Cutting the anion of benzofulvene into fragments: lower bounds in the Hubbard model

The neutral parent is C₁₀H₈, with the SMILES C=C1C=Cc2ccccc21. Its 10 carbons, numbered in that order, have one π orbital each, and the 11 bonds are 1–2–…–10, 2–10 and 5–10. The Hamiltonian is H = −t Σ hᵢⱼ + U Σ nᵢ↑nᵢ↓, where hᵢⱼ = Σσ (c†ᵢσ cⱼσ + h.c.) hops along a bond. Here t = 1 and U = 3, so energies are in units of t.

We bound E₀, the lowest energy of this finite lattice model with 11 π electrons, using interacting pieces of at most six atoms.

Bounds are rounded outwards (lower ones down, upper ones up). Gaps and percentages come from the printed numbers.

From above, the best determinant found gives −4.345 and a Lanczos vector of spin 1/2 over 52,920 determinants gives E₀ ≤ −5.456, with a hopping energy of −11.7. For a lower bound, put xᵢ = nᵢ − 1 and qᵢ = xᵢ²/2. Since Σxᵢ = 1, the on-site terms equal 3Σqᵢ + 1.5, and any multiple μ(Σxᵢ − 1) can be subtracted. If H is cut into pieces, E₀ is at least the sum of their lowest eigenvalues, each taken over all electron numbers N and spins S (Anderson's bound).

Start with the stars (an atom and its neighbours). A piece that lies inside a larger one is dropped. Each term is shared equally among those of the nine pieces that contain it. Here μ = 0.6, which leaves a constant of 2.1. Like pieces share a row.

piece | how many | N, S | energy ≥
−h₁₂ − 0.5(h₂₃ + h₂,₁₀) + 3q₁ + q₂ + q₃ + 0.75q₁₀ − 0.6x₁ − 0.2(x₂ + x₃) − 0.15x₁₀ | 1 | 4, 1 | −1.633
−0.5(h₂₃ + h₃₄) + q₂ + q₃ + q₄ − 0.2(x₂ + x₃ + x₄) | 3 | 3, 1/2 | −0.911
−0.5(h₂,₁₀ + h₅,₁₀ + h₉,₁₀) + q₂ + q₉ + 0.75(q₅ + q₁₀) − 0.2(x₂ + x₉) − 0.15(x₅ + x₁₀) | 2 | 4, 1 | −1.244
−0.5(h₃₄ + h₄₅) + q₃ + q₄ + 0.75q₅ − 0.2(x₃ + x₄) − 0.15x₅ | 3 | 3, 1/2 | −0.940

So E₀ ≥ 2.1 − 1.633 − 3×0.911 − 2×1.244 − 3×0.940 = −7.574. The pieces' ground states disagree: ⟨h₂₃⟩ is 0.78 in {1, 2, 3, 10} but 1.30 in {2, 3, 4} (the trial state has 1.03), and ⟨q₁₀⟩ is 0.064 in {1, 2, 3, 10} but 0.199 in {2, 5, 9, 10} (the trial state has 0.181). Moving a little of a term to the piece where it contributes the higher energy raises the sum.

The next table tunes the shares, then adds a free-electron piece that spans the whole graph (its minimum is −Σ|one-electron levels|), and then lets overlapping pieces trade terms Sᵢ·Sⱼ, xᵢxⱼ and longer hops that cancel in the sum. Each entry has its own tuned μ. A linking piece is a bond that those rings miss, with its neighbours if that makes at most six.

pieces | how many | atoms in each | equal | tuned | free piece | trades | gap/hopping energy | seconds
bonds | 11 | 2 | −12.40 | −12.27 | −8.59 | −8.59 | 27% | 1.5
stars | 9 | 3–4 | −7.38 | −6.82 | −6.81 | −6.58 | 9.6% | 2.4
connected triples | 15 | 3 | −8.38 | −7.95 | −7.34 | −7.07 | 14% | 4.5
pentagons and hexagons with linking pieces | 3 | 4–6 | −6.77 | −6.27 | −6.22 | −6.11 | 5.6% | 4.3
connected sets of four | 23 | 4 | −8.22 | −6.53 | −6.53 | −6.26 | 6.9% | 19
bonds with all their neighbours | 10 | 4–6 | −7.31 | −6.34 | −6.34 | −5.98 | 4.5% | 25

For the bonds with all their neighbours, the three steps remove 52%, 0% and 19% of the equal shares' gap.

Here is a whole certificate on the pentagons and hexagons with linking pieces, with the shares from the column “trades” rounded. Here μ = 0.93, which leaves a constant of 2.43. A piece's slack is its mean in the trial state less its bound.

piece | copies | N, S | energy ≥ | slack
−0.96h₁₂ − 0.02h₁₃ − 0.05h₁,₁₀ − 0.63h₂₃ − 0.75h₂,₁₀ − 0.1h₃,₁₀ + 3q₁ + 2.58q₂ + 0.53q₃ + 0.45q₁₀ − 0.94x₁ − 1.02x₂ − 0.16x₃ − 0.14x₁₀ − 0.05x₂x₃ − 0.14x₂x₁₀ − 0.19x₃x₁₀ + 0.28S₂·S₃ + 0.06S₂·S₁₀ + 0.21S₃·S₁₀ | 1 | 5, 1/2 | −1.794 | 0.137
−0.32h₂₃ − 0.02h₂₄ − 0.09h₂₅ − 0.07h₂,₁₀ − 0.96h₃₄ − 0.12h₃₅ − 0.71h₄₅ + 0.01h₄,₁₀ − 0.13h₅,₁₀ + 0.42q₂ + 2.47q₃ + 3q₄ + 1.18q₅ + 0.48q₁₀ + 0.01x₂ − 0.82x₃ − 0.97x₄ − 0.12x₅ − 0.02x₁₀ + 0.05x₂x₃ + 0.14x₂x₁₀ + 0.19x₃x₁₀ + 0.03x₅x₁₀ − 0.28S₂·S₃ − 0.06S₂·S₁₀ − 0.21S₃·S₁₀ | 1 | 5, 3/2 | −1.470 | 0.160
−0.72h₅₆ − 0.03(h₅₇ + h₇₉) − 0.1h₅₈ + 0.04h₅₉ − 0.51h₅,₁₀ − (h₆₇ + h₇₈ + h₈₉) − 0.02h₆₈ + 0.01h₆₉ + 0.03h₆,₁₀ − 0.06h₇,₁₀ − 0.01h₈,₁₀ − 0.83h₉,₁₀ + 1.82q₅ + 3(q₆ + q₇ + q₈ + q₉) + 2.07q₁₀ − 0.69(x₅ + x₁₀) − 0.89x₆ − 0.92(x₇ + x₈) − 0.86x₉ − 0.03x₅x₁₀ | 1 | 6, 0 | −3.568 | 0.201
−0.04(h₁₂ + h₃₄ + h₅₉) + 0.02(h₁₃ + h₂₄ + h₆₈) + 0.05h₁,₁₀ − 0.05h₂₃ + 0.09h₂₅ − 0.18h₂,₁₀ + 0.12h₃₅ + 0.1(h₃,₁₀ + h₅₈) − 0.29h₄₅ − 0.01(h₄,₁₀ + h₆₉) − 0.28h₅₆ + 0.03(h₅₇ + h₇₉) − 0.36h₅,₁₀ − 0.03h₆,₁₀ + 0.06h₇,₁₀ + 0.01h₈,₁₀ − 0.17h₉,₁₀ + 0.01x₁ + 0.08x₂ + 0.05x₃ + 0.04x₄ − 0.12x₅ − 0.04x₆ − 0.01(x₇ + x₈) − 0.07x₉ − 0.08x₁₀ | 1 | free | −1.727 | 0.174

So E₀ ≥ 2.43 − 1.794 − 1.470 − 3.568 − 1.727 = −6.129. The slacks add up to 0.672, which is this certificate's gap up to rounding, and 30% of that lies in the piece on {5, 6, 7, 8, 9, 10}. The best entry in the table of all the cuts gives −5.98 ≤ E₀ ≤ −5.456.